Ground-state conditions on ⟨Z⟩ for the spin-1/2 XYZ model in a field on the bond-decorated Shastry–Sutherland lattice, J = (1, 1, 1), η = 0.8, Δ = 0.4, h = 2.5

Spins 1/2 with Pauli matrices X, Y, Z sit on the infinite Shastry–Sutherland lattice with an extra site on every bond. Its 2D cell has 14 sites (A1 to A4, B1 to B8, C1, C2), and B6(0,−1) is B6 shifted by (0,−1) cells. Each cell's 20 bonds form three symmetry classes:
class 1, J₁ = 1: A1–B3, A1–B4, A2–B2, A2–B5, A3–B6(0,−1), A3–B8, A4–B1, A4–B7 (making three-site paths)
class 2, J₂ = 1: A1–B1, A1–B2, A2–B4(1,0), A2–B6, A3–B5, A3–B7, A4–B3(0,−1), A4–B8(−1,0) (making three-site paths)
class 3, J₃ = 1: A1–C1, A2–C2, A3–C1(1,−1), A4–C2 (making three-site paths)
H = Σ J (XᵢXⱼ + η YᵢYⱼ + Δ ZᵢZⱼ) − h Σ Zᵢ counts each bond once, with η = 0.8, Δ = 0.4 and h = 2.5. Bound m(B), the mean of ⟨Z⟩ over the B sites, from both sides, for every periodic state that has the least energy per site, e.

Bounds and ranges are rounded outwards (lower ends down, upper ends up). Widths and percentages come from the printed numbers.

Let x₁, x₂, x₃ be the means of ⟨XX⟩ over each class, y₁, y₂, y₃ those of ⟨YY⟩ over each class, z₁, z₂, z₃ those of ⟨ZZ⟩ over each class and m(A), m(B), m(C) those of ⟨Z⟩ over each letter's sites. Then e = (4/7)x₁ + (4/7)x₂ + (2/7)x₃ + (16/35)y₁ + (16/35)y₂ + (8/35)y₃ + (8/35)z₁ + (8/35)z₂ + (4/35)z₃ − (5/7)m(A) − (10/7)m(B) − (5/14)m(C). A ground state is stationary, ⟨[H, O]⟩ = 0 for any local O. It is also stable, ⟨P†[H, P]⟩ ≥ 0, as no local operator P can lower its energy (Bratteli–Kishimoto–Robinson). Both conditions are linear in the state, so they survive averaging over symmetries.

Call B1 site 0 and its neighbours A4, A1 sites 1 to 2. Then
  [H, X₀]/2i = −2.5 Y₀ + 0.4 Y₀Z₁ + 0.4 Y₀Z₂ − 0.8 Z₀Y₁ − 0.8 Z₀Y₂
  [H, Y₀]/2i = 2.5 X₀ − 0.4 X₀Z₁ − 0.4 X₀Z₂ + Z₀X₁ + Z₀X₂
For P = aX₀ + ibY₀, stability reads a²(2.5 m(B) − 0.4 z₁ − 0.4 z₂ − 0.8 y₁ − 0.8 y₂) + 2ab(−2.5 + 0.8 m(A)) + b²(2.5 m(B) − 0.4 z₁ − 0.4 z₂ − x₁ − x₂) ≥ 0 for all real a and b. In particular a = ±b gives 5m(B) − 0.8 z₁ − 0.8 z₂ − 0.8 y₁ − 0.8 y₂ − x₁ − x₂ − 5 + 1.6 m(A) ≥ 0 and 5m(B) − 0.8 z₁ − 0.8 z₂ − 0.8 y₁ − 0.8 y₂ − x₁ − x₂ + 5 − 1.6 m(A) ≥ 0.

Any state bounds e from above. These repeat a unit along the given cell vectors, perhaps with commuting or disjoint gates on top, so that interval arithmetic can evaluate them on the infinite lattice.
optimized unit | repeated by | e ≤
14 unentangled spins | (1,0) (0,1) | −2.3269
14 spins with 20 commuting gates exp(−iθSᶻSᶻ), one a bond, in local axes | (1,0) (0,1) | −2.4363
one 14-site cluster | (1,0) (0,1) | −2.4227
two 14-site clusters joined by seven 4-site gates | (1,1) (1,−1) | −2.4651

The matrix ⟨P†Q⟩ over any list of operators is positive semidefinite in every state. A ground state averaged over symmetries keeps its energy, so entries can be equated under translations and 8 point operations, and many vanish or coincide by spin symmetries and time reversal. Optimizing over the remaining entries, or moments, is a semidefinite program, whose dual certificate is verified in interval arithmetic. Lists are centred on A1, B1 and C1, with 1 included, and reach is the sum of an operator's sites' distances from the centre, in bonds. This positivity uses X, Y, Z to reach 2 (33+33+33); H's own bond strings to reach 1 (15+6+6); other Pauli strings on bonds to reach 1 (30+12+12); products of spins two steps apart to reach 2 (135+81+81). Stability uses X, Y, Z to reach 1 (18+9+9); bond strings to reach 1 (45+18+18). The equations come from those short products O of two listed operators whose commutator needs no new moment. Each row minimizes and maximizes m(B), and also e where no trial energy is assumed.
row | constraints | moments | equations | m(B) | width, of the possible 2 | e | seconds for m(B)
1 | positivity, and e at most the unentangled state's | 1334 | 0 | 0.368 to 0.943 | 29% | ≥ −2.5135 | 2
2 | positivity, and e at most the best trial state's | 1334 | 0 | 0.557 to 0.850 | 15% | ≥ −2.5135 | 2
3 | positivity and stationarity, with no trial state | 1334 | 58 | −1.000 to 1.000 | 100% | −2.5120 to 3.0770 | 2
4 | row 3, and stability for P on one site | 1334 | 58 | 0.574 to 1.000 | 21% | −2.5120 to −1.9285 | 2
5 | row 3, and stability for sums of one-site operators | 1334 | 58 | 0.604 to 0.999 | 20% | −2.5120 to −1.9448 | 4
6 | row 5, with bond strings in those sums | 1334 | 58 | 0.670 to 0.907 | 12% | −2.5116 to −2.1630 | 4
7 | row 6 without stationarity | 1334 | 0 | 0.660 to 0.912 | 13% | −2.5121 to −2.1614 | 3
8 | row 6, and e at most the best trial state's | 1334 | 58 | 0.674 to 0.796 | 6.1% | ≥ −2.5116 | 5
9 | row 8 with longer lists | 2742 | 58 | 0.684 to 0.791 | 5.4% | ≥ −2.5066 | 23

Row 9 takes H's own bond strings to reach 3 (30+30+30); three-spin products to reach 2 (270+27+27) for positivity. The trial energy alone (row 2) leaves a window of 0.293, stability and stationarity alone (row 6) leave 0.237, and together (row 8) they leave 0.122. With no wavefunction at all, the conditions prove e ≤ −2.1630, which is weaker than even the unentangled state.

The rows' certificates aren't printed. Row 9 gives the best lower bound on e, and a trial state the best upper one. So −2.5066 ≤ e ≤ −2.4651, which is 0.1382 to 0.1797 below the unentangled state's −2.3269. Diagonalizing 14 sites with periods (1,0) (0,1) gives an uncertified −2.4887.
The result is 0.684 ≤ m(B) ≤ 0.791, from row 9. The unentangled state has 0.764, and the best trial state has 0.739. Row 8 also bounds other symmetry-averaged means:
mean | proved range
x₁ | −0.609 to −0.345
x₂ | −0.609 to −0.345
x₃ | −0.631 to −0.284
XX on A1–A2 (2 steps apart) | 0.162 to 0.845
XX on A1–A3(−1,1) (2 steps apart) | −0.017 to 0.865
XX on A1–C2 (3 steps apart) | −0.606 to 0.006

At other fields, row 6 needs no trial state to give:
h | m(B) | e | width of e's range, relative to its lower end
1 | −0.070 to 0.822 | −1.8559 to −0.9839 | 47%
1.5 | 0.475 to 0.839 | −2.0500 to −1.5668 | 24%
2 | 0.610 to 0.866 | −2.2688 to −1.8820 | 17%
3 | 0.713 to 0.949 | −2.7866 to −2.4814 | 11%
3.5 | 0.768 to 0.997 | −3.1051 to −2.9337 | 5.5%
4.5 | 0.992 to 0.999 | −3.9353 to −3.9330 | 0.058%